Pairing of 39 active electrons in levels of a periodic 6×6 tight-binding lattice: quasi-spin bounds

Above three frozen levels, the model keeps four levels at ε = 0, 1, 2, 3 (in model units), with room for 4, 10, 4, 4 time-reversed pairs. Of the 39 electrons, one in level 4 stays unpaired (seniority 1), and its fixed energy 3 is left out. With p_j pairs in level j, and S₊ = Σ S_j₊ creating a pair in any state,
H = 2 p₂ + 4 p₃ + 6 p₄ − G S₊S₋, G = 0.4.
Bound the lowest energy E in this sector.

Bounds are rounded outwards (lower ones down, upper ones up), and the terms that go into them to the safe side. Gaps come from the printed numbers, unless stated otherwise.

Blocking leaves Ω = 4, 10, 4, 3 places for 19 pairs. The levels are quasi-spins 2, 5, 2, 3/2, with S_j₊S_j₋ = p_j(Ω_j − p_j + 1). The Fermi sea p = (4, 10, 4, 1) gives E ≤ 42 − 0.4·(4·1 + 10·1 + 4·1 + 1·3) = 33.6. The total quasi-spin is ≤ 21/2, so its Casimir gives S₊S₋ ≤ 19·3 = 57 and E ≥ 42 − 0.4·57 = 19.2. The state φ that attains 57 fills each level to 19/21, and has energy (19/21)·54 − 22.8 ≤ 26.06.

Cauchy–Schwarz. Here the hole ordering S₊S₋ = S₋S₊ + 17 does better. With weights w = 0.14, 0.424, 0.215, 0.221 of sum 1, S₋S₊ ≤ Σ S_j₋S_j₊/w_j, so H ≥ Σ f_j(p_j) − 6.8 with convex f_j:
f₁ = −(0.4/0.14)(p + 1)(4 − p), increments −5.71, 0, 5.71, 11.43
f₂ = 2 p − (0.4/0.424)(p + 1)(10 − p), increments −5.55, −3.66, −1.77, 0.11, …, 11.43
f₃ = 4 p − (0.4/0.215)(p + 1)(4 − p), increments 0.28, 4.00, 7.72, 11.44
f₄ = 6 p − (0.4/0.221)(p + 1)(3 − p), increments 4.19, 7.81, 11.43
The 19 smallest increments end at 11.43 (next: 11.43) and give p = (4, 9, 3, 3), so E ≥ 0 + 8.566 + 4.558 + 18 − 6.8 ≥ 24.32.

Hole pairs as bosons. The full levels have Σ 2ε_jΩ_j = 54, and S₊S₋ = S₋S₊ + 17. Since Ω_j − p_j ≥ S_j₋S_j₊/Ω_j, Cauchy–Schwarz shows that each of the 2 missing pairs takes away at most z, for any z > 6 with G Σ Ω_j/(z − 2ε_j) ≤ 1. At z = 11.434 that sum is 0.4·(4/11.434 + 10/9.434 + 4/7.434 + 3/5.434) < 1, so E ≥ 54 − 6.8 − 2·11.434 ≥ 24.33.

Two-level pieces. Write H as a sum of three pieces, each with one step of the spectrum and a share of G, so that E is at least the sum of their minima. With q pairs above level k, a piece is tridiagonal in q, for two quasi-spins that Perron–Frobenius makes maximal.
k | piece | quasi-spins | q | lowest ≥
1 | 2 q − 0.064 S₊S₋ | 2, 17/2 | 15 to 17 | 26.677
2 | 2 q − 0.172 S₊S₋ | 7, 7/2 | 5 to 7 | 2.340
3 | 2 q − 0.164 S₊S₋ | 9, 3/2 | 1 to 3 | −4.314
Piece 1 has diagonal (26.864, 29.568, 32.528) and off-diagonal −0.064·(√128, √102). Shifted by −26.677, its pivots are 0.187, 0.0873, 1.1 > 0.
Piece 2 has diagonal (5.012, 5.464, 6.604) and off-diagonal −0.172·(√168, √182). Shifted by −2.340, its pivots are 2.67, 1.26, 0.0040 > 0.
Piece 3 has diagonal (−1.444, −2.232, −2.364) and off-diagonal −0.164·(√72, √102). Shifted by 4.314, its pivots are 2.87, 1.41, 0.00054 > 0.
Summing all three, E ≥ 24.703.

Barta. No off-diagonal element of H is positive, so E is at least the least local energy Hψ/ψ of any ψ > 0. With the amplitude Π x_j^p_j on each placement of the 19 pairs, Hψ/ψ = Σ 2ε_j p_j − G[19 + (Σ p_j/x_j)(Σ (Ω_j − p_j) x_j)]. For x = 1, 0.8251, 0.6502, 0.4752, the five lowest of the 10 fillings p and the highest are
(4, 10, 2, 3): 46 − 0.4·(19 + 25.5089·1.3004) ≥ 25.131
(4, 8, 4, 3): 50 − 0.4·(19 + 26.1609·1.6502) ≥ 25.131
(2, 10, 4, 3): 54 − 0.4·(19 + 26.5849·2) ≥ 25.132
(4, 10, 4, 1): 42 − 0.4·(19 + 24.3761·0.9504) ≥ 25.133
(3, 9, 4, 3): 52 − 0.4·(19 + 26.3729·1.8251) ≥ 25.146
(3, 10, 4, 2): 48 − 0.4·(19 + 25.4805·1.4752) ≥ 25.364
So E ≥ 25.131.

The projected BCS state (S₁₊ + 0.82 S₂₊ + 0.65 S₃₊ + 0.48 S₄₊)¹⁹|blocked⟩/19! has a squared norm of about 0.00591, the t¹⁹ coefficient of (1 + t)⁴ (1 + 0.6724 t)¹⁰ (1 + 0.4225 t)⁴ (1 + 0.2304 t)³. It has ⟨p⟩ ≈ 3.80, 9.26, 3.54, 2.40 and, from unrounded values, Σ 2ε_j⟨p_j⟩ ≤ 47.08081 and ⟨S₊S₋⟩ ≥ 54.72058, so E ≤ 47.08081 − 0.4·54.72058 ≤ 25.1926. Barta's least and greatest local energies Hψ/ψ for a converged ψ > 0 (10 components, 10 ms) give 25.1920 ≤ E ≤ 25.1921, with ⟨p⟩ ≈ 3.80, 9.27, 3.54, 2.39. That upper bound is a gain of 8.4079 on the sea, of which this projected state misses 0.0059%.

The column G = 0.4 gives the gap from each lower bound above to 25.1921, as a share of that gain. The other two use their own gains, and retuned, unrounded bounds.
method | G = 0.1 | G = 0.4 | G = 1.6 | time
Casimir | 883% | 71% | 13% | <1 ms
Cauchy–Schwarz | 3.0% | 10% | 6.3% | 40 ms
bosons | 83% | 10% | 6.3% | 80 ms
two-level pieces | 89% | 5.8% | 0.27% | 30 ms
Barta | 28% | 0.73% | 0.022% | 20 ms